Weighted Anderson clusters for a spin-1 Heisenberg strip with four sites, one pentagon and one pendant spin per cell

Each cell n ∈ ℤ has spins aₙ, bₙ, cₙ and dₙ of length 1 (ħ = 1), and

H = Σₙ [aₙ·bₙ + aₙ·dₙ + 0.5 bₙ·cₙ + bₙ·aₙ₊₁ + dₙ·bₙ₊₁].

Bound the ground-state energy per cell, e, by sharing each coupling among its copies in a finite cluster, equally and then optimally.

Gaps come from the printed, rounded bounds.

If the translates of K add up to H, then e is at least K's lowest level. All bounds are verified and rounded outwards. On the consecutive sites a₁, b₁, c₁, d₁, a₂, b₂ (written a₁…b₂), equal shares give

K = (1/2) (a₁·b₁ + a₂·b₂ + b₁·c₁) + a₁·d₁ + b₁·a₂ + d₁·b₂.

The lowest sectors of K begin at −5.566 for total spin 0 (15 multiplets), −5.7334 for 1 (36), −5.412 for 2 (40) and −3.630 for 3 (29). So e ≥ −5.734.

The lowest multiplet has ⟨a₁·b₁⟩ = −0.55 and ⟨a₂·b₂⟩ = −1.12. To first order, moving part of a positive coupling to a copy with a higher mean raises the level. Optimizing and rounding gives

K = 0.69 a₁·b₁ + 0.31 a₂·b₂ + a₁·d₁ + 0.5 b₁·c₁ + b₁·a₂ + d₁·b₂.

The lowest sectors of K begin at −5.288 for total spin 0, −5.668 for 1, −5.662 for 2 and −3.928 for 3. So e ≥ −5.668.

Matrix-product states of bond dimension χ give e ≤ −4.053 (χ = 2), −4.577 (χ = 4), −4.798 (χ = 8), −4.866 (χ = 16), −4.898 (χ = 32) and −4.907 (χ = 48). For 7 of the 10 clusters tried, picked by their results, the table has the lower bound with equal shares, that level's total spin, and the bound with optimized shares. A gap is the distance to −4.907 as a fraction of |e| ≈ 4.907.

cluster | spins | states | equal shares | total spin | gap | optimized | gap | time
a₁…b₂ | 6 | 729 | −5.734 | 1 | 17% | −5.668 | 16% | 0.02 s
a₁…c₂ | 7 | 2187 | −5.650 | 1 | 15% | −5.620 | 15% | 0.04 s
b₁…d₂ | 7 | 2187 | −6.119 | 1 | 25% | −6.073 | 24% | 0.03 s
c₁…a₃ | 7 | 2187 | −5.997 | degenerate | 22% | −5.997 | 22% | 0.02 s
d₁…b₃ | 7 | 2187 | −5.556 | 1 | 13% | −5.493 | 12% | 0.07 s
a₁…d₂ | 8 | 6561 | −5.604 | 0 | 14% | −5.543 | 13% | 0.1 s
a₁…a₃ | 9 | 19683 | −5.477 | 1 | 12% | −5.336 | 8.7% | 0.5 s

So −5.336 ≤ e ≤ −4.907. The lower bound comes from the row a₁…a₃, whose shares are listed below. The cluster b₁…d₂, which cuts a₁·b₁, a₁·d₁, d₀·b₁ on the left and b₂·a₃, d₂·b₃ on the right, leaves an optimized gap of 1.166, which is 2.0 times the 0.586 of d₁…b₃, which cuts a₁·d₁, b₁·a₂ on the left and a₃·d₃, b₃·c₃, b₃·a₄ on the right.

On a₁…a₃, the rounded shares below, listed from left to right, prove e ≥ −5.336. At the optimum, some state of the lowest level gives all copies of a term one mean. The means are uncertified.

term | copies' means at equal shares | new shares | common mean at the optimum | trial state
aₙ·bₙ | −1.25, −0.51 | 0.38, 0.62 | −0.819 | −0.655
aₙ·dₙ | −1.24, −1.75 | 0.68, 0.32 | −1.412 | −1.388
bₙ·cₙ | −1.38, −0.92 | 0.11, 0.39 | −1.143 | −1.219
bₙ·aₙ₊₁ | −0.86, −1.30 | 0.54, 0.46 | −1.224 | −1.049
dₙ·bₙ₊₁ | −1.45 | 1 | −1.308 | −1.206

With coupling J on aₙ·bₙ, aₙ·dₙ, bₙ·aₙ₊₁ and dₙ·bₙ₊₁, the cluster a₁…b₂ has these rounded best shares. The upper bounds use χ ≤ 16.

J | equal-share bound | shares of aₙ·bₙ | e ≥ | e ≤
0.25 | −2.031 | 0.19, 0.06 | −1.990 | −1.788
0.5 | −3.229 | 0.35, 0.15 | −3.175 | −2.767
1.5 | −8.285 | 1, 0.5 | −8.226 | −7.013
2 | −10.855 | 1.25, 0.75 | −10.806 | −9.178